A sum of squares for a Heisenberg magnet on two tetrahedra that share a corner

Site i has spin sᵢ and spin vector Sᵢ (ħ = 1). Enclose the lowest eigenvalue E₀ of
  H = 2S₁·S₂ + 2S₁·S₃ + S₁·S₄ + 2S₂·S₃ + S₂·S₄ + S₃·S₄ + S₄·S₅ + S₄·S₆ + S₄·S₇ + 2S₅·S₆ + 2S₅·S₇ + 2S₆·S₇, with all spins 1/2

The aim is to write the energy as a constant plus squares A†A, whose means cannot be negative. Write [i j] for 4Sᵢ·Sⱼ. For spins ½, [i j]² = 3 − 2[i j] and [i j][j k] + [j k][i j] = 2[i k]. H is unchanged by the site permutations (1 5 2 6 3 7) and (1 2). Average the ground state over the group that these generate, and write ≃ between operators that then have equal means. Let K = 4H ≃ 12[1 2] + 6[1 4], and take
  A₁ = 4 + [1 4] + [2 4] + [3 4] + [4 5] + [4 6] + [4 7]
    A₁² = 34 + 6[1 4] + 6[2 4] + 6[3 4] + 6[4 5] + 6[4 6] + 6[4 7] + 2[1 2] + 2[1 3] + 2[1 5] + 2[1 6] + 2[1 7] + 2[2 3] + 2[2 5] + 2[2 6] + 2[2 7] + 2[3 5] + 2[3 6] + 2[3 7] + 2[5 6] + 2[5 7] + 2[6 7] ≃ 34 + 36[1 4] + 12[1 2] + 18[1 5]
  A₂ = 2 + [1 2] + [1 3] − [1 5] − [1 6] − [1 7]
    A₂² = 19 + 2[1 2] + 2[1 3] − 6[1 5] − 6[1 6] − 6[1 7] + 2[2 3] − 2[2 5] − 2[2 6] − 2[2 7] − 2[3 5] − 2[3 6] − 2[3 7] + 2[5 6] + 2[5 7] + 2[6 7] ≃ 19 + 12[1 2] − 30[1 5]
  A₃ = 11 + 4[5 6] + 4[5 7] + 4[6 7]
    A₃² = 265 + 88[5 6] + 88[5 7] + 88[6 7] ≃ 265 + 264[1 2]
Let W = 5A₁² + 3A₂² + A₃², and compare it with the energy term by term:
operator | coefficient in W | in 30K
[1 2] | 5·12 + 3·12 + 264 = 360 | 360
[1 4] | 5·36 = 180 | 180
[1 5] | 5·18 + 3·(−30) = 0 | 0
1 | 5·34 + 3·19 + 265 = 492 | 0
So 30K ≃ W − 492. As ⟨W⟩ ≥ 0, 4E₀ ≥ −82/5 = −16.4.

For an upper bound, take the state with
  S₃ + S₅ (spin 1) and S₄ coupled to spin 1/2 up, with scalar product −1 and ⟨S₃ᶻ⟩ = ⟨S₅ᶻ⟩ = 1/3, ⟨S₄ᶻ⟩ = −1/6
  the singlets S₁·S₂ = S₆·S₇ = −3/4
In a group of sites at its largest spin p, Sᵢ acts as sᵢ/p times the group's spin, and an inner bond gives sᵢsⱼ. The moments follow from a rule: if spins p and q are coupled to total spin S with Sᶻ = S, the first has the mean z component [S(S+1) + p(p+1) − q(q+1)]/(2S + 2). A bond between separate factors of the state gives ⟨Sᵢᶻ⟩⟨Sⱼᶻ⟩. This gives ⟨H⟩ = 2·(−3/4) − 1/2 − 1/2 + 2·(−3/4) = −4.

Hence −4.1 ≤ E₀ ≤ −4, a gap of 2.5% of the trial energy's depth below the spectrum's mean (at 0). Numerically (uncertified) E₀ ≈ −4.0000, so the lower bound has all of the slack.